(s + p)⊗t₁ᵤ pseudo-Jahn–Teller model with a state-dependent frequency and anharmonicity: bounds on ⟨N⟩

A level |s⟩ (σz = −1) and three degenerate levels |i⟩ (σz = +1) are mixed by three degenerate vibrations aᵢ. Their number of quanta, N = Σaᵢ†aᵢ, has no cut-off, and in units of one quantum
H = N + 0.25σz − 0.1σzN + 0.1N(N − 1) + 0.8Σᵢ(|s⟩⟨i| + |i⟩⟨s|)(aᵢ + aᵢ†).
Enclose ⟨N⟩ in the lowest of the states that H connects to |s⟩ with no quanta.

Bounds are rounded outwards (lower ones down, upper ones up), and pivots are rounded down. Widths come from the printed numbers.

Rotations and reflections leave one state for each N: (Σaᵢ†²)ʲ on the starting state for N = 2j, and Σaᵢ†|i⟩⟨s| on that for N = 2j+1. Raising an |s⟩ state gives Σaᵢaᵢ† = N + 3 as the squared norm, and lowering it gives N. In this chain d(n) = ⟨n|H|n⟩ and β(n) = ⟨n−1|H|n⟩², counting sites from 0.
d(2j) = 2j − 0.25 + 0.1(2j) + 0.1(2j)(2j−1) = 0.4j² + 2j − 0.25, β(2j) = 0.64(2j).
d(2j+1) = (2j+1) + 0.25 − 0.1(2j+1) + 0.1(2j+1)(2j) = 0.4j² + 2j + 1.15, β(2j+1) = 0.64(2j+3).
Thus d = −0.25, 1.15, 2.15, 3.55, 5.35, 6.75, 9.35, 10.75, … and β = 0, 1.92, 1.28, 3.2, 2.56, 4.48, 3.84, 5.76, ….

The lowest state is a trial state for H + εN, whose lowest level therefore obeys E(ε) ≤ E(0) + ε⟨N⟩. So E(0) is needed from above, and E(±ε) from below. The state ψ = (100, −72, 31, −13, 3, −1) has Σψ² = 16324 and Σdψ² = −2500 + 5961.6 + 2066.15 + 599.95 + 48.15 + 6.75 = 6182.6, and the links subtract 2(7200√1.92 + 2232√1.28 + 403√3.2 + 39√2.56 + 3√4.48) ≥ 26582.9, so ⟨H⟩ ≤ (6182.6 − 26582.9)/16324 ≤ −1.2497. Its own value of N, (5184 + 1922 + 507 + 36 + 5)/16324 ≈ 0.469, is no bound.

For ε = 0.05, d(2j) = 0.4j² + 2.1j − 0.25 and d(2j+1) = 0.4j² + 2.1j + 1.2. For any weight q > 0, a link can lower the energy by at most qψ(n)² + (β/q)ψ(n−1)², by a completed square. So H ≥ diag R, with R(n) = d(n) − q(n) − β(n+1)/q(n+1) and q(0) = 0. The weights q(2j) = 1.25(2j) and q(2j+1) = 0.8(2j+3) give
R(2j) = 0.4j² + 2.1j − 0.25 − 1.25(2j) − 0.8 = 0.4j² − 0.4j − 1.05,
R(2j+1) = 0.4j² + 2.1j + 1.2 − 0.8(2j+3) − 0.512 = 0.4j² + 0.5j − 1.712.
Beyond site 5, R(n) ≥ R(6) = 1.35 ≥ x = −1.2273, so there the pivots of H − x, eliminated inwards by p(n) = d(n) − x − β(n+1)/p(n+1), are at least q(n). From q(6) = 7.5, rounding down:
p(5): 8.2273 − 3.84/7.5 → 7.7153
p(4): 6.7773 − 4.48/7.7153 → 6.1966
p(3): 4.9273 − 2.56/6.1966 → 4.5141
p(2): 3.4773 − 3.2/4.5141 → 2.7684
p(1): 2.4273 − 1.28/2.7684 → 1.9649
p(0): 0.9773 − 1.92/1.9649 → 0.0001
All are positive, so E(0.05) ≥ −1.2273.

For ε = −0.05, d(2j) = 0.4j² + 1.9j − 0.25 and d(2j+1) = 0.4j² + 1.9j + 1.1. The same q gives R(2j) = 0.4j² − 0.6j − 1.05 and R(2j+1) = 0.4j² + 0.3j − 1.812. Beyond site 5, R(n) ≥ R(6) = 0.75 ≥ x = −1.2739, and from q(6) = 7.5:
p(5): 7.7739 − 3.84/7.5 → 7.2619
p(4): 6.4239 − 4.48/7.2619 → 5.8069
p(3): 4.6739 − 2.56/5.8069 → 4.233
p(2): 3.3239 − 3.2/4.233 → 2.5679
p(1): 2.3739 − 1.28/2.5679 → 1.8754
p(0): 1.0239 − 1.92/1.8754 → 0.0001
So E(−0.05) ≥ −1.2739.

Hence ⟨N⟩ ≥ (−1.2273 + 1.2497)/0.05 = 0.448 and ⟨N⟩ ≤ (−1.2497 + 1.2739)/0.05 = 0.484. With more digits in the energies, and ⟨N⟩ ≈ 0.466 as the scale:
last site kept | ε | lower | upper | width/⟨N⟩
2 | ±0.1 | 0.05 | 0.84 | 1.7
2 | ±0.01 | −3.30 | 4.19 | 16
2 | ±0.001 | −37.0 | 37.9 | 161
5 | ±0.1 | 0.443 | 0.492 | 0.11
5 | ±0.01 | 0.4608 | 0.4709 | 0.022
5 | ±0.001 | 0.439 | 0.493 | 0.12
9 | ±0.1 | 0.443 | 0.492 | 0.11
9 | ±0.01 | 0.4634 | 0.4683 | 0.011
9 | ±0.001 | 0.46556 | 0.46605 | 0.0011

The curvature −E″(0) ≈ 0.48 adds about 0.48|ε| to the width at small ε, while errors in the energies are divided by |ε|. From the row with last site 9 and ε = ±0.001, 0.46556 ≤ ⟨N⟩ ≤ 0.46605.